An electron around a charged core in a ring: local-energy bounds

In effective atomic units, H = −½∇² − 1/r acts in the 2D continuum region 2 < r < 4, with ψ = 0 on both walls. States go as e^(imφ). Bound E, the second level with m = −2, from both sides. Levels are counted within that sector.

Bounds, including intermediate ones, are rounded outwards (lower ones down, upper ones up). Gaps and shortfalls come from the printed numbers.

Since −1/r ≥ −0.5, and the second level without it is at least 5.164, E ≥ 4.664. Removing the walls at r = 2 and 4 lowers every level, to the Coulomb level n = 2 + 3/2 = 7/2, so E ≥ −1²/(2·3.5²) ≥ −0.04082. A share 0.12 of the kinetic energy holds −1/r above its level n = 5/2, −0.08/0.12. The other 0.88 sees the empty cavity, whose second level exceeds 5.164, so E ≥ 0.88·5.164 − 0.08/0.12 ≥ 3.877.

Put r = 2 + 2x and write the radial function as f(x). On 0 < x < 1,
  Hf = [−(1 + 2x + x²)f″ − (1 + x)f′ − 4x f]/(8 + 16x + 8x²).
The boundary conditions are f(0) = 0 and f(1) = 0. Any such f with one simple node and a bounded local energy e = Hf/f is the second eigenfunction of H − e, with eigenvalue 0, so E lies between the extremes of e. The node is put at x = 1/2. For e to stay finite, f needs f″(0) = −f′(0), f″(1) = −½f′(1) and f″(1/2) = −(2/3)f′(1/2).

The simplest choice is f = 502x − 251x² − 4552x³ + 8273x⁴ − 4752x⁵ + 780x⁶ = x(1 − x)(1 − 2x)(502 + 1255x − 1791x² + 390x³). Then e = (7079 + 13237x + 1895x² − 1719x³ − 390x⁴)/(1004 + 4518x + 2442x² − 3874x³ − 2022x⁴ + 780x⁵), which is least near x = 0.51 and greatest at x = 1, so 4.23 ≤ E ≤ 7.06.

Degree 9 allows:
  f = x(1 − x)(1 − 2x)(34 + 85x − 21x² − 159x³ + 25x⁴ + 104x⁵ − 44x⁶) = 34x − 17x² − 208x³ + 74x⁴ + 460x⁵ − 289x⁶ − 306x⁷ + 340x⁸ − 88x⁹,
  f′ = 34 − 34x − 624x² + 296x³ + 2300x⁴ − 1734x⁵ − 2142x⁶ + 2720x⁷ − 792x⁸,
  f″ = −34 − 1248x + 888x² + 9200x³ − 8670x⁴ − 12852x⁵ + 19040x⁶ − 6336x⁷,
  (8 + 16x + 8x²)·Hf = 1316x + 2164x² − 9332x³ − 12382x⁴ + 20130x⁵ + 17370x⁶ − 18314x⁷ − 7072x⁸ + 5768x⁹ + 352x¹⁰,
  e = (658 + 3056x + 3186x² − 2745x³ − 4542x⁴ + 549x⁵ + 1574x⁶ + 88x⁷)/(136 + 612x + 732x² − 464x³ − 1256x⁴ − 20x⁵ + 756x⁶ + 64x⁷ − 176x⁸).
Expand both polynomials in x^j(1 − x)^(8 − j):
j | numerator | denominator | ratio
0 | 658 | 136 | 4.838
1 | 8320 | 1700 | 4.894
2 | 43002 | 8824 | 4.873
3 | 117395 | 24396 | 4.812
4 | 182543 | 38344 | 4.761
5 | 162459 | 33992 | 4.779
6 | 78909 | 16160 | 4.883
7 | 18762 | 3936 | 4.767
8 | 1824 | 384 | 4.750
The denominators are positive, so f has no other zero and e is a weighted mean of the ratios. Rows 8 and 1, rounded outwards, prove 4.750 ≤ E ≤ 4.895.

The next level in the sector is Δ ≈ 6.17 higher. Polynomials that share a numerical solution's node, near x = 0.5009, are fitted to flatten e about its energy. Checked exactly, they give:
degree | lower | upper | gap/Δ | seconds
8 | 4.71 | 4.90 | 0.031 | 0.01
10 | 4.8157 | 4.8237 | 0.0013 | 0.02
12 | 4.81997 | 4.82014 | 2.8e-5 | 0.04
14 | 4.8200557 | 4.8200581 | 3.9e-7 | 0.05

At E ≈ 4.820 the eigenfunction's series begins x − 0.5x² − 6.09x³ + 2.63x⁴ + 10.9x⁵, and f/34 begins x − 0.5x² − 6.12x³ + 2.18x⁴ + 13.5x⁵. The printed f of degree 9 has ⟨r⟩ ≈ 3.000, against 2.999 for the eigenfunction (both uncertified). Its bounds are 0.024 Δ apart, while its mean energy is only 2.4e-6 Δ above E (from unrounded values). With the node held at 1/2, the fit of degree 14 gives only 4.796 ≤ E ≤ 4.844, a gap of 0.0078 Δ. The comparison bounds fall short of the best upper bound by 0.025 Δ (potential's minimum), 0.79 Δ (free atom) and 0.15 Δ (shared kinetic energy).

Local-energy bounds on the lowest level at four values of m:
m | lower | upper
0 | 0.8802 | 0.8803
1 | 0.9386 | 0.9387
2 | 1.1132 | 1.1133
3 | 1.4020 | 1.4021
So E lies above the lowest levels of m = 0, 1, 2 and 3.